Ground state of a quantum tree with five Dirichlet ends

The wires are AB, BC, BD, CE, EF, FG, GH, HJ, KL, LM, EO, GO, KO, LO of length 1; FI, HK, CO of length 3. On each, the Hamiltonian is −d²/dx². At an end marked O, ψ = 0. At the vertices A to M, ψ is continuous and its outgoing slopes add up to zero. Bound the lowest level λ₁.

Bounds are rounded outwards (lower ones down, upper ones up), and the tabulated energies are rounded up. Gaps come from the printed bounds.

The total length is 23, and cutting AB, BC, BD, FI, HJ or LM would isolate a part from O, so rearrangement onto an interval with one free end gives λ₁ ≥ π²/2116 ≥ 0.00466.

The torsion function w solves −w″ = 1. Its vertex values, named after the vertices, obey Σ(own − neighbour's)/ℓ = Σℓ/2, summed over a vertex's wires, of lengths ℓ:

2A − 2B = 1
−2A + 6B − 2C − 2D = 3
−6B + 14C − 6E = 15
−2B + 2D = 1
−2C + 6E − 2F = 3
−6E + 14F − 6G − 2I = 15
−2F + 6G − 2H = 3
−6G + 14H − 6J − 2K = 15
−2F + 2I = 9
−2H + 2J = 1
−2H + 14K − 6L = 15
−2K + 6L − 2M = 3
−2L + 2M = 1

So (A, B, C, D, E, F, G, H, I, J, K, L, M) = (1695, 1618, 1233, 1695, 874, 1158, 826, 1089, 1851, 1166, 492, 400, 477)/154.

wire | ℓ | w, with x from the first end | maximum | ∫w | ∫w²
AB | 1 | 1695/154 − x²/2 | 11.01 at A | 10.84 | 117.5
BC | 1 | 809/77 − 2x − x²/2 | 10.51 at B | 9.34 | 87.8
BD | 1 | 809/77 + x − x²/2 | 11.01 at D | 10.84 | 117.5
CE | 1 | 1233/154 − 141x/77 − x²/2 | 8.006 at C | 6.92 | 48.4
EF | 1 | 437/77 + 361x/154 − x²/2 | 7.519 at F | 6.68 | 44.9
FG | 1 | 579/77 − 255x/154 − x²/2 | 7.519 at F | 6.52 | 43.0
FI | 3 | 579/77 + 3x − x²/2 | 12.02 at I | 31.56 | 337.4
GH | 1 | 59/11 + 170x/77 − x²/2 | 99/14 at H | 6.30 | 39.9
HJ | 1 | 99/14 + x − x²/2 | 53/7 at J | 311/42 | 54.9
HK | 3 | 99/14 + 16x/77 − x²/2 | 7.093 at x = 16/77 | 17.65 | 107.9
KL | 1 | 246/77 − 15x/154 − x²/2 | 3.195 at K | 2.98 | 8.9
LM | 1 | 200/77 + x − x²/2 | 3.097 at M | 2.93 | 8.6
CO | 3 | 1233/154 − 90x/77 − x²/2 | 8.006 at C | 14.26 | 84.1
EO | 1 | 437/77 − 797x/154 − x²/2 | 5.675 at E | 2.92 | 11.2
GO | 1 | 59/11 − 107x/22 − x²/2 | 59/11 at G | 2.77 | 10.0
KO | 1 | 246/77 − 415x/154 − x²/2 | 3.195 at K | 1.68 | 3.7
LO | 1 | 200/77 − 323x/154 − x²/2 | 2.597 at L | 1.38 | 2.5

For a positive function, the least value of −w″/w is a lower bound (Barta), so λ₁ ≥ 1/max w ≥ 0.08319. As a trial state, w gives λ₁ ≤ ∫w/∫w² ≈ 143.0/1128, at most 0.1268.

Grounding one more vertex (ψ = 0 there) gives a lowest level of at most λ₂. The new torsion function peaks at 10.95 for A, 10.51 for B, 9.823 for C, 10.95 for D, 401/48 for E, 17/2 for F, 69/7 for G, 114/11 for H, 10.08 for I, 10.90 for J, 117/10 for K, 11.90 for L and 11.96 for M. With E grounded it has A = 27/4, B = 25/4, C = 15/4, D = 27/4, F = 185/48, G = 89/24, H = 277/48, I = 401/48, J = 301/48, K = 71/24, L = 119/48, M = 143/48 and peaks at I, so Barta gives λ₂ ≥ 0.119.

With more digits, the energy of w is 142.9816/1128.262 ≈ 0.126727, and its variance is 23/1128.262 − 0.126727² ≈ 0.004326. Temple's inequality needs λ₂ above that energy, so 0.119 is of no use with w. Each further step solves −v″ = w and replaces w by v. The table gives its energy and variance, and Temple's bound both with λ₂ ≥ 0.119 and with λ₂ ≥ 0.177, which an exact count of levels proves.

step | upper | variance | lower, with 0.119 | with 0.177 | smaller gap/upper | time so far
1 | 0.1268 | 0.004326 | no bound | 0.0406 | 68% | <1 ms
2 | 0.11855 | 0.000245 | no bound | 0.1143 | 3.6% | 2 ms
3 | 0.1173652 | 4.157×10⁻⁵ | 0.09193 | 0.11666 | 0.60% | 5 ms
4 | 0.11714 | 8.4×10⁻⁶ | 0.11262 | 0.11699 | 0.13% | 7 ms

With the bound on λ₂ at 1.51 times the last energy, this converges slowly. On a wire of length ℓ, a solution of energy k² is fixed by its end values, which allows an exact count. The number of levels below k² is Σ⌊kℓ/π⌋ plus the number of negative Gaussian pivots of the vertex matrix with diagonal Σ cot kℓ and off-diagonals −1/sin kℓ.

Here every kℓ is below π, so only the pivots count.

k | pivots, A to M | count
0.3421 | 2.81, 5.26, 4.53, 0.489, 3.94, 3.97, 6.19, 4.79, 0.099, 0.249, 1.78, 3.43, 0.215 | 0
0.3422 | 2.81, 5.26, 4.53, 0.489, 3.94, 3.96, 6.18, 4.78, 0.098, 0.241, 1.61, 2.91, −0.242 | 1

The count alone gives 0.117032 ≤ λ₁ ≤ 0.117101.